Hydrogen in a lens-shaped cavity and an electric field

Hard paraboloids keep an electron to r + z < 2 and r − z < 2, with H = −½∇² − 1/r + z, in atomic units. Enclose E, the lowest level with L_z = 1, in the 3D continuum.

Bounds are rounded outwards (lower ones down, upper ones up), as are the least and greatest ratios before they are added. Gaps come from the printed numbers.

The cavity runs from z = −1 to 1, so the free atom gives E ≥ −0.125 − 1.

With ξ = r + z, η = r − z and ψ = (x + iy) f(ξ)g(η), r(H − ε)ψ/ψ = α(ξ) + β(η) − 1, where
  αf = −ξf″ − 2f′ + (0.25ξ² − ½εξ)f,
  βg = −ηg″ − 2g′ + (−0.25η² − ½εη)g.
For positive f and g that vanish at the wall, min α + min β ≥ 1 proves E ≥ ε, and max α + max β ≤ 1 proves E ≤ ε, since (H − ε)ψ/ψ then has one sign (Barta). Put ξ = 2t in f and η = 2t in g, with derivatives in t from now on. When a quotient's numerator and denominator are expanded in t^j(1 − t)^(n − j), it is a weighted mean of the ratios of their coefficients.

At ε = 3.5:
  αf = −½t f″ − f′ − (3.5t − t²)f, and a finite α needs f″(1) = −2f′(1),
  f = (1 − t)(9 + 2t − 7t² + 2t³) = 9 − 7t − 9t² + 9t³ − 2t⁴,
  α = (7 + 2.5t − 18t² + 26.5t³ − 14t⁴ + 2t⁵)/(9 + 2t − 7t² + 2t³),
  with ratios 7/9 ≈ 0.778, 37.5/47 ≈ 0.798, 62/91 ≈ 0.681, 57.5/83 ≈ 0.693, 30/36 ≈ 0.833, 6/6 ≈ 1.000.
  βg = −½t g″ − g′ − (3.5t + t²)g, and a finite β needs g″(1) = −2g′(1),
  g = (1 − t)(7 + 3t − t² − 5t³ + 2t⁴) = 7 − 4t − 4t² − 4t³ + 7t⁴ − 2t⁵,
  β = (4 − 8.5t + 22.5t² − 29.5t³ + 18.5t⁴ − 2t⁵ − 2t⁶)/(7 + 3t − t² − 5t³ + 2t⁴),
  with ratios 4/7 ≈ 0.571, 15.5/45 ≈ 0.344, 40/119 ≈ 0.336, 55.5/161 ≈ 0.345, 40/116 ≈ 0.345, 18/42 ≈ 0.429, 3/6 ≈ 0.500.
Since 0.68 + 0.33 > 1, E ≥ 3.5.

At ε = 3.8:
  αf = −½t f″ − f′ − (3.8t − t²)f,
  f = (1 − t)(13 + 4t − 10t² + t³ + t⁴) = 13 − 9t − 14t² + 11t³ − t⁵,
  α = (9 + 1.6t − 17.2t² + 27t³ − 13.8t⁴ − 2.8t⁵ + t⁶)/(13 + 4t − 10t² + t³ + t⁴),
  with ratios 9/13 ≈ 0.692, 55.6/82 ≈ 0.678, 125.8/205 ≈ 0.614, 154.2/261 ≈ 0.591, 115/179 ≈ 0.642, 43.8/63 ≈ 0.695, 4.8/9 ≈ 0.533.
  βg = −½t g″ − g′ − (3.8t + t²)g,
  g = (1 − t)(14 + 10t − 6t² − 9t³ + 4t⁴) = 14 − 4t − 16t² − 3t³ + 13t⁴ − 4t⁵,
  β = (4 − 1.2t + 18t² − 47.2t³ + 40.2t⁴ − 6.2t⁵ − 4t⁶)/(14 + 10t − 6t² − 9t³ + 4t⁴),
  with ratios 4/14 ≈ 0.286, 22.8/94 ≈ 0.243, 72/254 ≈ 0.283, 92.8/347 ≈ 0.267, 54.6/251 ≈ 0.218, 22.6/91 ≈ 0.248, 3.6/13 ≈ 0.277.
Since 0.70 + 0.29 < 1, E ≤ 3.8.

Polynomials fitted to flatten α and β do better, and are checked exactly. Numerical solutions guide the fits and each ε. The ranges are taken at ε ≈ E, and gaps are relative to the rise 3.80 above the free level. Degree 2 gave no enclosure.
degree | range of α | range of β | lower | upper | relative gap | seconds
3 | 0.78 | 0.55 | 3.1 | 5.2 | 0.55 | 0.1
4 | 0.042 | 0.26 | 3.45 | 3.90 | 0.12 | 0.1
6 | 0.0011 | 0.0050 | 3.6700 | 3.6780 | 0.0021 | 0.08
8 | 2.6e-5 | 4.1e-5 | 3.673992 | 3.674080 | 2.3e-5 | 0.1
11 | 6.4e-9 | 3.9e-8 | 3.674035841 | 3.674035901 | 1.6e-8 | 0.2
α and β approach the separation constants 0.6896 and 0.3104 (uncertified).

Varying the limit on r + z:
limit on r + z | lower | upper
1.4 | 5.34341 | 5.34342
1.8 | 4.09687 | 4.09688
2 | 3.67403 | 3.67404
2.8 | 2.67171 | 2.67172